# Anderson's bound from overlapping clusters, with boundary terms: one C–C σ bond and one C–S π bond of thioketene with its C1–C2 bond stretched to 1.45 Å

Thioketene (C₂H₂S, SMILES C=C=S, with its heavy atoms numbered from the left), with its C1–C2 bond stretched from 1.29 to 1.45 Å. Bond lengths in Å: C2–S 1.56. We keep 4 electrons in 4 atom-centred combinations of RHF/cc-pVDZ orbitals, and freeze the other 26. They are 1 = sp(C1→C2), 2 = sp(C2→C1), 3 = p(C2), 4 = p(S). Only the Coulomb integrals (pp|qq) and the larger exchange integrals (pq|pq) are kept, and the mean field of the others is included in h.

H = Σ h_pq E_pq + ½ Σ (pq|rs) (E_pq E_rs − δ_qr E_ps), where E_pq = a†_p↑ a_q↑ + a†_p↓ a_q↓. It is defined by these rounded integrals, in units of 5 millihartree, with h_pq = h_qp and (pq|rs) = (qp|rs) = (rs|pq). Any others are zero.
h11 = −295, h22 = −371, h33 = −330, h44 = −248, h12 = −102, h34 = −27
(11|11) = 163, (11|22) = 105, (11|33) = 77, (11|44) = 39, (22|22) = 168, (22|33) = 124, (22|44) = 53, (33|33) = 125, (33|44) = 60, (44|44) = 97
(23|23) = 16

Proved bounds are rounded outwards, and the gaps between them come from the printed numbers. Means, estimates and other approximate numbers below are rounded one at a time, so a list of them can miss its exact total in the last digit, and one that shows as zero may just be small. The bounds and gains that are used to compare choices come from unrounded coefficients, so a proof with rounded ones can differ from them. Choices that are combined are tuned again together, so their gains do not simply add.

The aim is to bound the lowest energy E of 4 electrons from below. If H is a sum of terms H_c on small clusters, and each has the lowest level e_c, then every H_c − e_c is a sum of squares, and E ≥ Σ e_c. Let z1 = E_11 − 1 be the excess of electrons in orbital 1, S1 its spin, T12 = E_12 + E_21 a hop and P12 = (E_12² + E_21²)/2 a pair hop, and so on.

## A trial state

For an upper bound use a Gutzwiller state ψ. Start from the determinant with these molecular orbitals, given as unnormalized combinations of orbitals 1 to 4:
two electrons in each of (9, 10, 0, 0) and (0, 0, 13, 20)
Expand it in occupations of the original orbitals, and multiply each term by g_p for every doubly occupied p, with g = (0.85, 0.85, 0.65, 0.65).
Summing exactly over its determinants gives ⟨z⟩ ≈ (−0.09, 0.09, −0.26, 0.26) and E ≤ −1009.20.

## Making H short-ranged

Choose a few clusters so that every hop and exchange integral lies in one, preferring those whose couplings are strong and share an orbital: A = {1, 2, 3} and B = {2, 3, 4}. We allow at most four clusters of three orbitals, and stop sooner if an extra one would add little in that respect.
In terms of the z, H has the constant −794, the linear terms 7.5 z1 − 13 z2 − 14.5 z3 − 47.5 z4, and the repulsion ½ Σ J_pq z_p z_q, with J_pq = (pp|qq) − ½ (pq|pq) for p ≠ q and J_pp = (pp|pp). An exchange integral also contributes (pq|pq)(P_pq − 2 S_p·S_q). The repulsion reaches beyond the clusters, so split it into a part that fits inside them and a long-ranged part W(z) that is a sum of squares when the charges add up to zero. The more is kept inside, the less is lost with W. Tuned numerically for clusters that share each term equally, and rounded, the part inside is
11.8 z1² − z2² + 3.8 z3² + 55.2 z4² − 49.6 z1 z2 − 24.4 z1 z3 − 0.7 z2 z4 + 8.2 z3 z4
Exact elimination shows that the rest, W, is nonnegative for charges that add up to zero. So W(z − m) ≥ 0 for m = (−0.1, 0.1, −0.3, 0.3), which is near ⟨z⟩ and has the same sum as z. Dropping that square leaves W(z) − W(z − m), which has at most a constant and terms that are linear in z. Since Σ z = 0, we can also take a tuned chemical potential μ = −30.8 from every linear term and put it in the constant, which matters because the number of electrons in a cluster is not fixed. Then
H ≥ −794.022 + 21.1 z1 + 0.65 z2 − 1.92 z3 − 34.79 z4 + 11.8 z1² − z2² + 3.8 z3² + 55.2 z4² − 49.6 z1 z2 − 24.4 z1 z3 − 0.7 z2 z4 + 8.2 z3 z4 − 102 T12 − 32 S2·S3 + 16 P23 − 27 T34

## Equal shares

Divide each term about equally among the clusters that contain it:
HA = 21.1 z1 + 0.3 z2 − z3 + 11.8 z1² − 0.5 z2² + 1.9 z3² − 49.6 z1 z2 − 102 T12 − 24.4 z1 z3 − 16 S2·S3 + 8 P23
HB = 0.35 z2 − 0.92 z3 − 34.79 z4 − 0.5 z2² + 1.9 z3² + 55.2 z4² − 16 S2·S3 + 8 P23 − 0.7 z2 z4 + 8.2 z3 z4 − 27 T34

| cluster | lowest level, rounded down, with its three best numbers of electrons |
| --- | --- |
| A | −176.72 with 2 (singlet); −176.74 with 3 (doublet); −175.01 with 4 (singlet) |
| B | −39.68 with 2 (singlet); −39.61 with 3 (doublet); −39.6 with 4 (singlet) |

So E ≥ −794.022 − 176.74 − 39.68 = −1010.442.

## Where the clusters disagree

The bound can be low because we dropped a square, or because the separate ground states of the clusters fail to fit together into one state of all the electrons. To fit, they must at least agree about the orbitals that they share. We compare seven types of operator on those orbitals: charges, squared charges, products of charges, hops, spin couplings, pair hops and hops times charges, by which we mean (z_p + z_q) T_pq. Here are the means in those ground states, for up to three operators of each type, on which they differ most.

| operator | in each cluster | in ψ |
| --- | --- | --- |
| z2 | 0.07 in A, −1.00 in B | 0.09 |
| z3 | 0.00 in A, −0.24 in B | −0.26 |
| z2² | 0.43 in A, 1.00 in B | 0.42 |
| z3² | 0.00 in A, 0.37 in B | 0.37 |
| z2 z3 | 0.00 in A, 0.24 in B | −0.02 |

Adding x times an operator to one cluster and taking it from another leaves the sum unchanged. To first order it raises the bound by x times the difference of the means, so it should be added where its mean is larger. But that holds only until another level of a cluster becomes its lowest, which can be almost at once, as tuning μ tends to leave two levels nearly tied. So the means are only a guide. Even operators that aren't in H can be moved.

Here is the bound when some types of operator may be moved in the best way, with μ and the split of the repulsion tuned again each time (computed, not proved). With exactly equal shares it is about −1010.27, and all the types together would give about −1009.88. To find which of them matter, add them one at a time, best first. Stop at four, or once all the rest would gain less than 1 millihartree or 8% of the remaining gap to the upper bound. Besides rounding, two things can make a proof fall short of these bounds: its tuning favours small coefficients, and leaves W a safety margin.

Alone: charges, −1010.05; squared charges, −1010.26; products of charges, −1010.27; hops, −1010.27; spin couplings, −1010.11; pair hops, −1010.26; hops times charges, −1010.27. Take the charges.

## A second bound

Tuned again for that choice, and rounded, the part inside is
22.1 z1² − 0.7 z2² + 1.2 z3² + 49.7 z4² − 39 z1 z2 − 24.5 z1 z3 − 10.7 z2 z3 − 11.2 z2 z4
Exact elimination shows that the new W is also nonnegative for charges that add up to zero. With the same m, and μ = −34.7,
H ≥ −794.01 + 25.97 z1 + 5.49 z2 + 3.94 z3 − 29 z4 + 22.1 z1² − 0.7 z2² + 1.2 z3² + 49.7 z4² − 39 z1 z2 − 24.5 z1 z3 − 10.7 z2 z3 − 11.2 z2 z4 − 102 T12 − 32 S2·S3 + 16 P23 − 27 T34

Letting the charges move, and rounding, gives
HA = 25.97 z1 + 3.9 z2 − 1.5 z3 + 22.1 z1² − 0.3 z2² + 0.6 z3² − 39 z1 z2 − 102 T12 − 24.5 z1 z3 − 5.3 z2 z3 − 16 S2·S3 + 8 P23
HB = 1.59 z2 + 5.44 z3 − 29 z4 − 0.4 z2² + 0.6 z3² + 49.7 z4² − 5.4 z2 z3 − 16 S2·S3 + 8 P23 − 11.2 z2 z4 − 27 T34

| cluster | lowest level, rounded down, with its three best numbers of electrons |
| --- | --- |
| A | −176.94 with 2 (singlet); −176.88 with 3 (doublet); −176.83 with 4 (singlet) |
| B | −39.31 with 2 (singlet); −39.24 with 3 (doublet); −39.27 with 4 (singlet) |

So E ≥ −794.01 − 176.94 − 39.31 = −1010.26.

The lower bound is at most 1.06 below the upper bound. Evaluating each nonnegative part in ψ shows where that slack lies.

| part | slack |
| --- | --- |
| the dropped square W(z − m) | 0.07 |
| cluster A, above its lowest level | 0.42 |
| cluster B, above its lowest level | 0.56 |
| rounding of the total and of the rows above | 0.01 |

## Result

So −1010.26 ≤ E ≤ −1009.20 is proved for this Hamiltonian. The window is 1.06 wide (about 5.3 millihartree). Diagonalizing in floating point gives E ≈ −1009.88, which isn't part of the proof.

# The same method for one C–C σ bond and one C–S π bond of thioketene with its C1–C2 bond stretched to 1.70 Å

Thioketene (C₂H₂S, SMILES C=C=S, with its heavy atoms numbered from the left), with its C1–C2 bond stretched from 1.29 to 1.70 Å. Bond lengths in Å: C2–S 1.56. We keep 4 electrons in 4 atom-centred combinations of RHF/cc-pVDZ orbitals, and freeze the other 26. They are 1 = sp(C1→C2), 2 = sp(C2→C1), 3 = p(C2), 4 = p(S). Only the Coulomb integrals (pp|qq) and the larger exchange integrals (pq|pq) are kept, and the mean field of the others is included in h.

H = Σ h_pq E_pq + ½ Σ (pq|rs) (E_pq E_rs − δ_qr E_ps), where E_pq = a†_p↑ a_q↑ + a†_p↓ a_q↓. It is defined by these rounded integrals, in units of 5 millihartree, with h_pq = h_qp and (pq|rs) = (qp|rs) = (rs|pq). Any others are zero.
h11 = −267, h22 = −369, h33 = −328, h44 = −251, h12 = −68, h34 = −25
(11|11) = 150, (11|22) = 91, (11|33) = 68, (11|44) = 36, (22|22) = 157, (22|33) = 120, (22|44) = 52, (33|33) = 125, (33|44) = 60, (44|44) = 97
(23|23) = 16

The aim is to bound the lowest energy E of 4 electrons from below.

## A trial state

For an upper bound use a Gutzwiller state ψ. Start from the determinant with these molecular orbitals, given as unnormalized combinations of orbitals 1 to 4:
two electrons in each of (3, 4, 0, 0) and (0, 0, 13, 20)
Expand it in occupations of the original orbitals, and multiply each term by g_p for every doubly occupied p, with g = (0.8, 0.8, 0.65, 0.65).
Summing exactly over its determinants gives ⟨z⟩ ≈ (−0.22, 0.22, −0.26, 0.26) and E ≤ −942.35.

## Making H short-ranged

Choose a few clusters so that every hop and exchange integral lies in one, preferring those whose couplings are strong and share an orbital: A = {1, 2, 3} and B = {2, 3, 4}. We allow at most four clusters of three orbitals, and stop sooner if an extra one would add little in that respect.
In terms of the z, H has the constant −796, the linear terms 3 z1 − 35.5 z2 − 25.5 z3 − 54.5 z4, and the repulsion ½ Σ J_pq z_p z_q, with J_pq = (pp|qq) − ½ (pq|pq) for p ≠ q and J_pp = (pp|pp). An exchange integral also contributes (pq|pq)(P_pq − 2 S_p·S_q). The repulsion reaches beyond the clusters, so split it into a part that fits inside them and a long-ranged part W(z) that is a sum of squares when the charges add up to zero. Tuned numerically for clusters that share each term equally, and rounded, the part inside is
20.5 z1² − 0.6 z2² + 22 z3² + 60.8 z4² − 42.5 z1 z2 − 20 z1 z3 − 8 z2 z4 + 31.9 z3 z4
Exact elimination shows that the rest, W, is nonnegative for charges that add up to zero. So W(z − m) ≥ 0 for m = (−0.2, 0.2, −0.3, 0.3), which is near ⟨z⟩ and has the same sum as z. Dropping that square leaves W(z) − W(z − m), which has at most a constant and terms that are linear in z. Since Σ z = 0, we can also take a tuned chemical potential μ = −49.4 from every linear term and put it in the constant, which matters because the number of electrons in a cluster is not fixed. Then
H ≥ −796.013 + 41.7 z1 + 3.24 z2 + 12.83 z3 − 16.11 z4 + 20.5 z1² − 0.6 z2² + 22 z3² + 60.8 z4² − 42.5 z1 z2 − 20 z1 z3 − 8 z2 z4 + 31.9 z3 z4 − 68 T12 − 32 S2·S3 + 16 P23 − 25 T34

## Equal shares

Divide each term about equally among the clusters that contain it:
HA = 41.7 z1 + 1.6 z2 + 6.4 z3 + 20.5 z1² − 0.3 z2² + 11 z3² − 42.5 z1 z2 − 68 T12 − 20 z1 z3 − 16 S2·S3 + 8 P23
HB = 1.64 z2 + 6.43 z3 − 16.11 z4 − 0.3 z2² + 11 z3² + 60.8 z4² − 16 S2·S3 + 8 P23 − 8 z2 z4 + 31.9 z3 z4 − 25 T34

| cluster | lowest level, rounded down, with its three best numbers of electrons |
| --- | --- |
| A | −112.07 with 2 (singlet); −112.1 with 3 (doublet); −91.81 with 4 (singlet) |
| B | −36.78 with 2 (singlet); −36.77 with 3 (doublet); −36.77 with 4 (singlet) |

So E ≥ −796.013 − 112.1 − 36.78 = −944.893.

## Where the clusters disagree

The bound can be low because we dropped a square, or because the separate ground states of the clusters fail to fit together into one state of all the electrons. Here are the means in those ground states, for up to three operators of each type, on which they differ most.

| operator | in each cluster | in ψ |
| --- | --- | --- |
| z2 | 0.18 in A, −1.00 in B | 0.22 |
| z3 | 0.00 in A, −0.12 in B | −0.26 |
| z2² | 0.41 in A, 1.00 in B | 0.43 |
| z3² | 0.00 in A, 0.33 in B | 0.37 |
| z2 z3 | 0.00 in A, 0.12 in B | −0.06 |
| S2·S3 | 0.03 in A, 0.00 in B | 0.00 |

Here is the bound when some types of operator may be moved in the best way, with μ and the split of the repulsion tuned again each time (computed, not proved). With exactly equal shares it is about −944.81, and all the types together would give about −943.32.

Alone: charges, −943.44; squared charges, −944.80; products of charges, −944.81; hops, −944.81; spin couplings, −944.69; pair hops, −944.80; hops times charges, −944.81. Take the charges.

## A second bound

Tuned again for that choice, and rounded, the part inside is
30.3 z1² − 0.6 z2² + 1.5 z3² + 49.4 z4² − 32.7 z1 z2 − 29.9 z1 z3 − 20.3 z2 z3 − 18.4 z2 z4
Exact elimination shows that the new W is also nonnegative for charges that add up to zero. With the same m, and μ = −40,
H ≥ −796.013 + 31.29 z1 − 7.17 z2 + 2.78 z3 − 26.16 z4 + 30.3 z1² − 0.6 z2² + 1.5 z3² + 49.4 z4² − 32.7 z1 z2 − 29.9 z1 z3 − 20.3 z2 z3 − 18.4 z2 z4 − 68 T12 − 32 S2·S3 + 16 P23 − 25 T34

Letting the charges move, and rounding, gives
HA = 31.29 z1 − 9.2 z2 − 3.7 z3 + 30.3 z1² − 0.3 z2² + 0.8 z3² − 32.7 z1 z2 − 68 T12 − 29.9 z1 z3 − 10.2 z2 z3 − 16 S2·S3 + 8 P23
HB = 2.03 z2 + 6.48 z3 − 26.16 z4 − 0.3 z2² + 0.7 z3² + 49.4 z4² − 10.1 z2 z3 − 16 S2·S3 + 8 P23 − 18.4 z2 z4 − 25 T34

| cluster | lowest level, rounded down, with its three best numbers of electrons |
| --- | --- |
| A | −112.1 with 2 (singlet); −112.17 with 3 (doublet); −112.16 with 4 (singlet) |
| B | −35.31 with 2 (singlet); −35.36 with 3 (doublet); −35.43 with 4 (singlet) |

So E ≥ −796.013 − 112.17 − 35.43 = −943.613.

The lower bound is at most 1.27 below the upper bound.

| part | slack |
| --- | --- |
| the dropped square W(z − m) | 0.07 |
| cluster A, above its lowest level | 0.53 |
| cluster B, above its lowest level | 0.66 |
| rounding of the total and of the rows above | 0.01 |

## Result

So, rounding outwards, −943.62 ≤ E ≤ −942.35 is proved for this Hamiltonian. The window is 1.27 wide (about 6.4 millihartree). Diagonalizing in floating point gives E ≈ −943.31, which isn't part of the proof.

# The same method for 4 electrons in 4 orbitals of thioketene with its C1–C2 bond stretched to 2.70 Å

Thioketene (C₂H₂S, SMILES C=C=S, with its heavy atoms numbered from the left), with its C1–C2 bond stretched from 1.29 to 2.70 Å. It lies in the yz plane. Bond lengths in Å: C2–S 1.56. We keep 4 electrons in 4 atom-centred combinations of RHF/cc-pVDZ orbitals, and freeze the other 26. They are 1 = sp(C2), 2 = py(C2), 3 = py(S), 4 = pz(C1). Only the Coulomb integrals (pp|qq) and the larger exchange integrals (pq|pq) are kept, and the mean field of the others is included in h.

H = Σ h_pq E_pq + ½ Σ (pq|rs) (E_pq E_rs − δ_qr E_ps), where E_pq = a†_p↑ a_q↑ + a†_p↓ a_q↓. It is defined by these rounded integrals, in units of 5 millihartree, with h_pq = h_qp and (pq|rs) = (qp|rs) = (rs|pq). Any others are zero.
h11 = −374, h22 = −336, h33 = −266, h44 = −141, h14 = 18, h23 = −24
(11|11) = 132, (11|22) = 112, (11|33) = 50, (11|44) = 52, (22|22) = 125, (22|33) = 60, (22|44) = 43, (33|33) = 98, (33|44) = 27, (44|44) = 130
(12|12) = 18

The aim is to bound the lowest energy E of 4 electrons from below.

## A trial state

For an upper bound use a Gutzwiller state ψ. Start from the determinant with these molecular orbitals, given as unnormalized combinations of orbitals 1 to 4:
two electrons in each of (20, 0, 0, −3) and (0, 11, 20, 0)
Expand it in occupations of the original orbitals, and multiply each term by g_p for every doubly occupied p, with g = (0.75, 0.65, 0.65, 0.75).
Summing exactly over its determinants gives ⟨z⟩ ≈ (0.93, −0.36, 0.36, −0.93) and E ≤ −896.77.

## Making H short-ranged

Choose a few clusters so that every hop and exchange integral lies in one, preferring those whose couplings are strong and share an orbital: A = {1, 2, 3} and B = {1, 2, 4}. We allow at most four clusters of three orbitals, and stop sooner if an extra one would add little in that respect.
In terms of the z, H has the constant −782, the linear terms −103 z1 − 67.5 z2 − 80 z3 + 46 z4, and the repulsion ½ Σ J_pq z_p z_q, with J_pq = (pp|qq) − ½ (pq|pq) for p ≠ q and J_pp = (pp|pp). An exchange integral also contributes (pq|pq)(P_pq − 2 S_p·S_q). The repulsion reaches beyond the clusters, so split it into a part that fits inside them and a long-ranged part W(z) that is a sum of squares when the charges add up to zero. Tuned numerically for clusters that share each term equally, and rounded, the part inside is
37.5 z1² + 13.1 z2² + 2.8 z3² + 84.1 z4² + 25.2 z1 z2 − 24.6 z1 z3 + 42.7 z1 z4 − 35.5 z2 z3 + 12.7 z2 z4
Exact elimination shows that the rest, W, is nonnegative for charges that add up to zero. So W(z − m) ≥ 0 for m = (0.9, −0.4, 0.4, −0.9), which is near ⟨z⟩ and has the same sum as z. Dropping that square leaves W(z) − W(z − m), which has at most a constant and terms that are linear in z. Since Σ z = 0, we can also take a tuned chemical potential μ = −38 from every linear term and put it in the constant, which matters because the number of electrons in a cluster is not fixed. Then
H ≥ −782.133 − 23.35 z1 + 11.93 z2 − 0.4 z3 + 125.43 z4 + 37.5 z1² + 13.1 z2² + 2.8 z3² + 84.1 z4² + 25.2 z1 z2 − 24.6 z1 z3 + 42.7 z1 z4 − 35.5 z2 z3 + 12.7 z2 z4 − 36 S1·S2 + 18 P12 + 18 T14 − 24 T23

## Equal shares

Divide each term about equally among the clusters that contain it:
HA = −11.7 z1 + 6 z2 − 0.4 z3 + 18.8 z1² + 6.5 z2² + 2.8 z3² + 12.6 z1 z2 − 18 S1·S2 + 9 P12 − 24.6 z1 z3 − 35.5 z2 z3 − 24 T23
HB = −11.65 z1 + 5.93 z2 + 125.43 z4 + 18.7 z1² + 6.6 z2² + 84.1 z4² + 12.6 z1 z2 − 18 S1·S2 + 9 P12 + 42.7 z1 z4 + 18 T14 + 12.7 z2 z4

| cluster | lowest level, rounded down, with its three best numbers of electrons |
| --- | --- |
| A | −31.8 with 1 (doublet); −31.79 with 3 (doublet); −31.81 with 4 (singlet) |
| B | −84.79 with 2 (singlet); −84.89 with 3 (doublet); −72.4 with 4 (singlet) |

So E ≥ −782.133 − 31.81 − 84.89 = −898.833.

## Where the clusters disagree

The bound can be low because we dropped a square, or because the separate ground states of the clusters fail to fit together into one state of all the electrons. Here are the means in those ground states, for up to three operators of each type, on which they differ most.

| operator | in each cluster | in ψ |
| --- | --- | --- |
| z1 | 0.98 in A, 0.91 in B | 0.93 |
| z2 | −0.36 in A, 0.00 in B | −0.36 |
| z1² | 1.00 in A, 0.91 in B | 0.93 |
| z2² | 0.46 in A, 0.00 in B | 0.43 |
| z1 z2 | −0.39 in A, 0.00 in B | −0.33 |
| P12 | −0.14 in A, 0.00 in B | 0.00 |

Here is the bound when some types of operator may be moved in the best way, with μ and the split of the repulsion tuned again each time (computed, not proved). With exactly equal shares it is about −898.74, and all the types together would give about −897.83.

Alone: charges, −897.85; squared charges, −897.91; products of charges, −898.71; hops, −898.74; spin couplings, −898.73; pair hops, −898.52; hops times charges, −898.74. Take the charges.

## A second bound

Tuned again for that choice, and rounded, the part inside is
20.2 z1² + 1.9 z2² + 28.2 z3² + 58.8 z4² − 3.4 z1 z2 − 16.6 z1 z3 − 21.4 z2 z3 − 23.8 z2 z4
Exact elimination shows that the new W is also nonnegative for charges that add up to zero. With the same m, and μ = −46,
H ≥ −782 − 37.28 z1 − 1.78 z2 − 14.28 z3 + 111.72 z4 + 20.2 z1² + 1.9 z2² + 28.2 z3² + 58.8 z4² − 3.4 z1 z2 − 16.6 z1 z3 − 21.4 z2 z3 − 23.8 z2 z4 − 36 S1·S2 + 18 P12 + 18 T14 − 24 T23

Letting the charges move, and rounding, gives
HA = −6.1 z1 + 18.6 z2 − 14.28 z3 + 10.1 z1² + 0.9 z2² + 28.2 z3² − 1.7 z1 z2 − 18 S1·S2 + 9 P12 − 16.6 z1 z3 − 21.4 z2 z3 − 24 T23
HB = −31.18 z1 − 20.38 z2 + 111.72 z4 + 10.1 z1² + z2² + 58.8 z4² − 1.7 z1 z2 − 18 S1·S2 + 9 P12 + 18 T14 − 23.8 z2 z4

| cluster | lowest level, rounded down, with its three best numbers of electrons |
| --- | --- |
| A | −26.62 with 2 (triplet); −33.71 with 3 (doublet); −33.71 with 4 (singlet) |
| B | −82.16 with 2 (singlet); −82.18 with 3 (doublet); −82.07 with 4 (singlet) |

So E ≥ −782 − 33.71 − 82.18 = −897.89.

The lower bound is at most 1.12 below the upper bound.

| part | slack |
| --- | --- |
| the dropped square W(z − m) | 0.00 |
| cluster A, above its lowest level | 0.54 |
| cluster B, above its lowest level | 0.58 |

## Result

So −897.89 ≤ E ≤ −896.77 is proved for this Hamiltonian. The window is 1.12 wide (about 5.6 millihartree). Diagonalizing in floating point gives E ≈ −897.83, which isn't part of the proof.

# The same method for 6 electrons in 5 orbitals of cyanic acid with its O–C bond stretched to 1.75 Å

Cyanic acid (CHNO, SMILES OC#N), with its O–C bond stretched from 1.28 to 1.75 Å. Bond lengths in Å: C–N 1.14. We keep 6 electrons in 5 atom-centred combinations of RHF/cc-pVDZ orbitals, and freeze the other 16. They are 1 = sp(O→C), 2 = sp(C→O), 3 = sp(N), 4 = p(C), 5 = p(N). Only the Coulomb integrals (pp|qq) and the larger exchange integrals (pq|pq) are kept, and the mean field of the others is included in h. Off-diagonal elements of h that are smaller than 40 millihartree are dropped.

H = Σ h_pq E_pq + ½ Σ (pq|rs) (E_pq E_rs − δ_qr E_ps), where E_pq = a†_p↑ a_q↑ + a†_p↓ a_q↓. It is defined by these rounded integrals, in units of 10 millihartree, with h_pq = h_qp and (pq|rs) = (qp|rs) = (rs|pq). Any others are zero.
h11 = −204, h22 = −250, h33 = −282, h44 = −231, h55 = −265, h12 = −24, h23 = 6, h45 = −20
(11|11) = 89, (11|22) = 43, (11|33) = 17, (11|44) = 32, (11|55) = 20, (22|22) = 76, (22|33) = 28, (22|44) = 60, (22|55) = 32, (33|33) = 77, (33|44) = 33, (33|55) = 66, (44|44) = 64, (44|55) = 39, (55|55) = 75
(24|24) = 7, (35|35) = 9

The aim is to bound the lowest energy E of 6 electrons from below.

## A trial state

For an upper bound use a Gutzwiller state ψ. Start from the determinant with these molecular orbitals, given as unnormalized combinations of orbitals 1 to 5:
two electrons in each of (20, 13, 0, 0, 0), (1, −1, 20, 0, 0) and (0, 0, 0, 17, 20)
Expand it in occupations of the original orbitals, and multiply each term by g_p for every doubly occupied p, with g = (0.45, 0.95, 0.85, 0.7, 0.7).
Summing exactly over its determinants gives ⟨z⟩ ≈ (0.04, −0.03, 0.99, −0.11, 0.11) and E ≤ −996.25.

## Making H short-ranged

Choose a few clusters so that every hop and exchange integral lies in one, preferring those whose couplings are strong and share an orbital: A = {1, 2, 3}, B = {1, 2, 4}, C = {2, 4, 5} and D = {3, 4, 5}. We allow at most four clusters of three orbitals, and stop sooner if an extra one would add little in that respect.
In terms of the z, H has the constant −870, the linear terms −47.5 z1 − 52.5 z2 − 104 z3 − 38.5 z4 − 75 z5, and the repulsion ½ Σ J_pq z_p z_q, with J_pq = (pp|qq) − ½ (pq|pq) for p ≠ q and J_pp = (pp|pp). An exchange integral also contributes (pq|pq)(P_pq − 2 S_p·S_q). The repulsion reaches beyond the clusters, so split it into a part that fits inside them and a long-ranged part W(z) that is a sum of squares when the charges add up to zero. Tuned numerically for clusters that share each term equally, and rounded, the part inside is
33.6 z1² + 11.2 z2² + 1.7 z3² + 12.7 z4² + 7.4 z5² + 5.4 z1 z2 − 14.3 z1 z3 + 17.7 z1 z4 − 17.7 z2 z3 + 26.6 z2 z4 − 3 z2 z5 − 1.6 z3 z4 + 7.5 z3 z5 − 7.4 z4 z5
Exact elimination shows that the rest, W, is nonnegative for charges that add up to zero. So W(z − m) ≥ 0 for m = (0, 0, 1, −0.1, 0.1), which is near ⟨z⟩ and has the same sum as z. Dropping that square leaves W(z) − W(z − m), which has at most a constant and terms that are linear in z. Since Σ z = 1, we can also take a tuned chemical potential μ = −15 from every linear term and put it in the constant, which matters because the number of electrons in a cluster is not fixed. Then
H ≥ −923.77 − 0.63 z1 + 8.71 z2 − 13.46 z3 + 11.88 z4 − 4.62 z5 + 33.6 z1² + 11.2 z2² + 1.7 z3² + 12.7 z4² + 7.4 z5² + 5.4 z1 z2 − 14.3 z1 z3 + 17.7 z1 z4 − 17.7 z2 z3 + 26.6 z2 z4 − 3 z2 z5 − 1.6 z3 z4 + 7.5 z3 z5 − 7.4 z4 z5 − 24 T12 + 6 T23 − 14 S2·S4 + 7 P24 − 18 S3·S5 + 9 P35 − 20 T45

## Equal shares

Divide each term about equally among the clusters that contain it:
HA = −0.3 z1 + 2.9 z2 − 6.7 z3 + 16.8 z1² + 3.7 z2² + 0.8 z3² + 2.7 z1 z2 − 12 T12 − 14.3 z1 z3 − 17.7 z2 z3 + 6 T23
HB = −0.33 z1 + 2.9 z2 + 4 z4 + 16.8 z1² + 3.7 z2² + 4.2 z4² + 2.7 z1 z2 − 12 T12 + 17.7 z1 z4 + 13.3 z2 z4 − 7 S2·S4 + 3.5 P24
HC = 2.91 z2 + 4 z4 − 2.3 z5 + 3.8 z2² + 4.2 z4² + 3.7 z5² + 13.3 z2 z4 − 7 S2·S4 + 3.5 P24 − 3 z2 z5 − 3.7 z4 z5 − 10 T45
HD = −6.76 z3 + 3.88 z4 − 2.32 z5 + 0.9 z3² + 4.3 z4² + 3.7 z5² − 1.6 z3 z4 + 7.5 z3 z5 − 18 S3·S5 + 9 P35 − 3.7 z4 z5 − 10 T45

| cluster | lowest level, rounded down, with its three best numbers of electrons |
| --- | --- |
| A | −18.18 with 3 (doublet); −24.22 with 4 (singlet); −24.26 with 5 (doublet) |
| B | −17.14 with 2 (singlet); −17.17 with 3 (doublet); −9.02 with 4 (singlet) |
| C | −15.8 with 2 (singlet); −15.86 with 3 (doublet); −15.82 with 4 (singlet) |
| D | −16.55 with 2 (singlet); −18.71 with 3 (doublet); −21.63 with 4 (singlet) |

So E ≥ −923.77 − 24.26 − 17.17 − 15.86 − 21.63 = −1002.69.

## Where the clusters disagree

The bound can be low because we dropped a square, or because the separate ground states of the clusters fail to fit together into one state of all the electrons. Here are the means in those ground states, for up to three operators of each type, on which they differ most.

| operator | in each cluster | in ψ |
| --- | --- | --- |
| z2 | 0.73 in A, 0.41 in B, 0.00 in C | −0.03 |
| z4 | −0.67 in B, −0.16 in C, 0.15 in D | −0.11 |
| z5 | 0.16 in C, −0.10 in D | 0.11 |
| z1² | 0.27 in A, 0.33 in B | 0.30 |
| z2² | 0.73 in A, 0.67 in B, 0.00 in C | 0.30 |
| z4² | 1.00 in B, 0.38 in C, 0.40 in D | 0.34 |
| T12 | 0.88 in A, 0.93 in B | 1.82 |
| (z1 + z2) T12 | 0.88 in A, 0.67 in B | 0.01 |
| z2 z4 | −0.67 in B, 0.00 in C | 0.00 |
| S2·S4 | 0.00 in B, 0.07 in C | 0.00 |
| P24 | −0.53 in B, 0.00 in C | 0.00 |

Here is the bound when some types of operator may be moved in the best way, with μ and the split of the repulsion tuned again each time (computed, not proved). With exactly equal shares it is about −1002.49, and all the types together would give about −997.09.

Alone: charges, −997.70; squared charges, −1000.73; products of charges, −1002.42; hops, −1002.39; spin couplings, −1002.43; pair hops, −1002.45; hops times charges, −1002.49. Take the charges.

Adding next: squared charges, −997.47; products of charges, −997.61; hops, −997.68; spin couplings, −997.69; pair hops, −997.69; hops times charges, −997.67. Take the squared charges.

Adding next: products of charges, −997.45; hops, −997.31; spin couplings, −997.31; pair hops, −997.37; hops times charges, −997.46. Take the hops.

Adding next: products of charges, −997.29; spin couplings, −997.17; pair hops, −997.25; hops times charges, −997.31. Take the spin couplings.

## A second bound

Tuned again for that choice, and rounded, the part inside is
35.6 z1² + 15 z2² + 13.5 z3² + 4.1 z4² + 26.4 z5² + 11.1 z1 z2 − 16.8 z1 z3 − 4.8 z1 z4 − 19.9 z2 z3 + 5.6 z2 z4 − 2.1 z2 z5 − 19.8 z3 z4 + 25.5 z3 z5
Exact elimination shows that the new W is also nonnegative for charges that add up to zero. With the same m, and μ = 0.4,
H ≥ −892.92 − 15.78 z1 − 6.68 z2 − 56.08 z3 + 12.22 z4 − 41.08 z5 + 35.6 z1² + 15 z2² + 13.5 z3² + 4.1 z4² + 26.4 z5² + 11.1 z1 z2 − 16.8 z1 z3 − 4.8 z1 z4 − 19.9 z2 z3 + 5.6 z2 z4 − 2.1 z2 z5 − 19.8 z3 z4 + 25.5 z3 z5 − 24 T12 + 6 T23 − 14 S2·S4 + 7 P24 − 18 S3·S5 + 9 P35 − 20 T45

Letting the charges, squared charges, hops and spin couplings move, and rounding, gives
HA = 14.2 z1 + 17.3 z2 − 22.8 z3 + 9.9 z1² + 5 z2² + 3.8 z3² + 5.5 z1 z2 − 3.5 T12 − 4.7 S1·S2 − 16.8 z1 z3 − 19.9 z2 z3 + 6 T23
HB = −29.98 z1 − 24.5 z2 + 0.5 z4 + 25.7 z1² + 9.7 z2² + 0.2 z4² + 5.6 z1 z2 − 20.5 T12 + 4.7 S1·S2 − 4.8 z1 z4 + 2.8 z2 z4 − 7.2 S2·S4 + 3.5 P24
HC = 0.52 z2 − 2.9 z4 − 6.4 z5 + 0.3 z2² − 8.6 z4² + 10 z5² + 2.8 z2 z4 − 6.8 S2·S4 + 3.5 P24 − 2.1 z2 z5 − 8.8 T45 + 15.7 S4·S5
HD = −33.28 z3 + 14.62 z4 − 34.68 z5 + 9.7 z3² + 12.5 z4² + 16.4 z5² − 19.8 z3 z4 + 25.5 z3 z5 − 18 S3·S5 + 9 P35 − 11.2 T45 − 15.7 S4·S5

| cluster | lowest level, rounded down, with its three best numbers of electrons |
| --- | --- |
| A | −21.2 with 0 (singlet); −21.05 with 4 (singlet); −18.54 with 5 (doublet) |
| B | −31.46 with 2 (singlet); −31.46 with 3 (doublet); −31.45 with 4 (singlet) |
| C | −24.29 with 2 (singlet); −24.32 with 3 (doublet); −24.32 with 4 (singlet) |
| D | −27.54 with 2 (singlet); −27.55 with 3 (doublet); −27.53 with 4 (singlet) |

So E ≥ −892.92 − 21.2 − 31.46 − 24.32 − 27.55 = −997.45.

The lower bound is at most 1.20 below the upper bound.

| part | slack |
| --- | --- |
| the dropped square W(z − m) | 0.00 |
| cluster A, above its lowest level | 0.29 |
| cluster B, above its lowest level | 0.27 |
| cluster C, above its lowest level | 0.28 |
| cluster D, above its lowest level | 0.36 |

## Result

So −997.45 ≤ E ≤ −996.25 is proved for this Hamiltonian. The window is 1.20 wide (about 12 millihartree). Diagonalizing in floating point gives E ≈ −996.83, which isn't part of the proof.